Frustrated array of π junctions at offset charge 1/2 on the honeycomb lattice with second neighbours: moment bootstrap

On the infinite honeycomb lattice with second neighbours (short bonds to first and long bonds to second neighbours), each site has a phase θ and an integer charge n = −i∂/∂θ. A site has 3 short bonds and 6 long bonds. With ν = n − 1/2 and θ_ij = θ_i − θ_j,
H = ½ Σ ν_i² + 0.2 Σ_short cos θ_ij + 0.02 Σ_long cos θ_ij.
Bound the ground-state energy per site, e.

Bounds and proved ranges are rounded outwards (lower ends down, upper ends up). Gaps come from the rounded bounds.

A first lower bound is an uncertainty relation. Let C + iS = −0.2 Σ_short exp i(θ − θ_j) − 0.02 Σ_long exp i(θ − θ_j) around a site, so that C² + S² ≤ 0.5184. For A = ν − i(2/3)S, A†A ≥ 0 reads ν² ≥ (2/3)C − (4/9)S². A site's energy is at least ½ν² − ½C ≥ (2/9)C² − (1/6)C − 0.1152, so e ≥ −0.14645. Using instead ν² ≥ 1/4 and C ≤ 0.72 gives −0.235.

Trial states give the upper bounds 0.0495 from a mean-field product with ⟨n⟩ = 0.50 and |⟨exp iθ⟩| = 0.62; 0.0423 from a product of clusters of 4 sites.

The bootstrap works with the moments of a large periodic lattice's ground state, which stays a ground state when averaged over the space group, complex conjugation, the global phase and (θ, ν) → (−θ, −ν). Let 1 be a neighbour of site 0 across a short bond and 2 be a neighbour across a long bond, with a prime for another such neighbour, and average over the choices. Products are Weyl-ordered. Then
e = ½⟨ν²⟩ + 0.3⟨cos(θ₀ − θ₁)⟩ + 0.06⟨cos(θ₀ − θ₂)⟩.
Minimizing this under constraints that the ground state obeys gives a lower bound. For any operators O, the matrix ⟨O†O′⟩ is positive (positivity), and ⟨[H, O]⟩ = 0 (stationarity). As no O can lower the energy, the matrix G(O, O′) = ½⟨O†[H, O′] + O′†[H, O]⟩ is positive too (stability). For example,
⟨[H, ν₀ exp i(θ₀ − θ₁)]⟩ = 0.1 + 0.2⟨cos(θ₁ − θ₁′)⟩ + 0.06⟨cos(θ₁ − θ₂)⟩ − ⟨ν₀ν₁ cos(θ₀ − θ₁)⟩ + ⟨ν₀² cos(θ₀ − θ₁)⟩ − 0.1⟨cos(2θ₀ − 2θ₁)⟩ − 0.2⟨cos(2θ₀ − θ₁ − θ₁′)⟩ − 0.06⟨cos(2θ₀ − θ₁ − θ₂)⟩ = 0
⟨[H, ν₀ exp i(θ₀ − θ₂)]⟩ = 0.01 + 0.3⟨cos(θ₁ − θ₂)⟩ + 0.05⟨cos(θ₂ − θ₂′)⟩ − ⟨ν₀ν₂ cos(θ₀ − θ₂)⟩ + ⟨ν₀² cos(θ₀ − θ₂)⟩ − 0.01⟨cos(2θ₀ − 2θ₂)⟩ − 0.3⟨cos(2θ₀ − θ₁ − θ₂)⟩ − 0.05⟨cos(2θ₀ − θ₂ − θ₂′)⟩ = 0
G(ν, ν) = −0.3⟨cos(θ₀ − θ₁)⟩ − 0.06⟨cos(θ₀ − θ₂)⟩
G(exp(iθ), exp(iθ)) = 1/2
G(ν exp(iθ), ν exp(iθ)) = 1/8 + (3/2)⟨ν²⟩ − 0.3⟨cos(θ₀ − θ₁)⟩ − 0.06⟨cos(θ₀ − θ₂)⟩
G(exp(iθ), ν exp(iθ)) = 1/4 + ⟨ν²⟩

The first rung is positivity for the operators 1, ν₀, and ν_j and exp ±iθ_0j for the 9 neighbours j of site 0. Later rungs add stationarity and stability, which grow with the moments in use, and these groups of operators (not counting any that the first rung has):
phases (10 operators): exp iθ within one step
doubles (18 operators): exp 2iθ_ij on bonds at site 0
kicks (56 operators): exp iθ_i times 1, ν_i, ν_j or exp iθ_ij on the same bonds
currents (36 operators): ν_i exp ±iθ_ij there
integers: ⟨O†N(N − 1)O′⟩ is positive for phase factors O, as N = n₀ or n₀ + n_j is a whole number
Each dual certificate is checked in interval arithmetic. Its residual is controlled by a priori bounds from ⟨ν²⟩ ≤ 0.98, which holds because e is at most the energy of n = 0.

Each row keeps the earlier constraints. Where there was a choice, the first column shows the gap that each candidate would leave, and the best was taken. Gaps to 0.0423 are relative to the best trial state's gain over the state n = 0, which is 1/8 − 0.0423 = 0.0827.
gap if added | added | moments | largest matrix | e ≥ | gap | seconds (other candidates excluded)
– | first rung | 23 | 29 | −0.0499 | 111% | 0.02
phases 111%, doubles 108%, kicks 92%, currents 92%, integers 74%, stationarity 111%, stability 111% | integers | 282 | 29 | −0.0185 | 74% | 0.07
phases 74%, doubles 63%, kicks 35%, currents 36%, stationarity 73%, stability 74% | kicks | 318 | 56 | 0.0130 | 35% | 0.2
phases 35%, doubles 35%, currents 27%, stationarity 32%, stability 34% | currents | 326 | 65 | 0.0199 | 27% | 0.2
phases 27%, doubles 27%, stationarity 27%, stability 26% | stability | 755 | 65 | 0.0205 | 26% | 2
phases 26%, doubles 26%, stationarity 25% | stationarity | 755 | 65 | 0.0218 | 25% | 2
phases 25%, doubles 25% | doubles | 994 | 83 | 0.0218 | 25% | 5
– | phases | 994 | 83 | 0.0218 | 25% | 5
The last rung has 88 stationarity equations. Its gap is 87% without integers, 27% without currents, 26% without stability, 26% without stationarity and still 25% without any one of kicks, doubles or phases.

Some optimal moments of the first and last rungs follow. They are uncertified, and quantities at an optimum use their unrounded values. Extremizing a moment on the last rung, with the energy held below the best trial state's, proves a range for it. A dash marks a first-rung moment that isn't in e, or a range that wasn't calculated.
moment | first rung | last rung | proved range
⟨ν²⟩ | 0.085 | 0.273 | 0.256 to 0.337
⟨cos(θ₀ − θ₁)⟩ | −0.37 | −0.45 | −0.51 to −0.27
⟨cos(θ₀ − θ₂)⟩ | 0.30 | 0.35 | −0.08 to 0.47
⟨ν₀ν₁⟩ | – | −0.079 | –
⟨cos(2θ₀ − 2θ₁)⟩ | – | 0.027 | –
At the last optimum, G(exp(iθ), ν exp(iθ))² ≤ G(exp(iθ), exp(iθ)) G(ν exp(iθ), ν exp(iθ)) reads 0.523² ≤ 0.500 × 0.650. In all, 0.0218 ≤ e ≤ 0.0423. Fitted to the last rung's moments, the operator A ≈ ν₀ + 0.42i Σ_short sin θ_0j + 0.005i Σ_long sin θ_0j + 0.32i Σ_short sin 2θ_0j + 0.017i Σ_long sin 2θ_0j has ⟨A†A⟩ = 0.019 before rounding, against 0.27 for its first term alone, so its square is a nearly tight constraint.

With integers, kicks, currents, stability and stationarity added, at other Josephson couplings:
factor | e ≥ | trial state's e | ⟨ν²⟩
1/4 | 0.1024 | 0.1074 | 0.250 to 0.264
1/2 | 0.077 | 0.088 | 0.251 to 0.285
2 | −0.108 | −0.069 | 0.27 to 0.46
4 | −0.406 | −0.356 | 0.37 to 0.64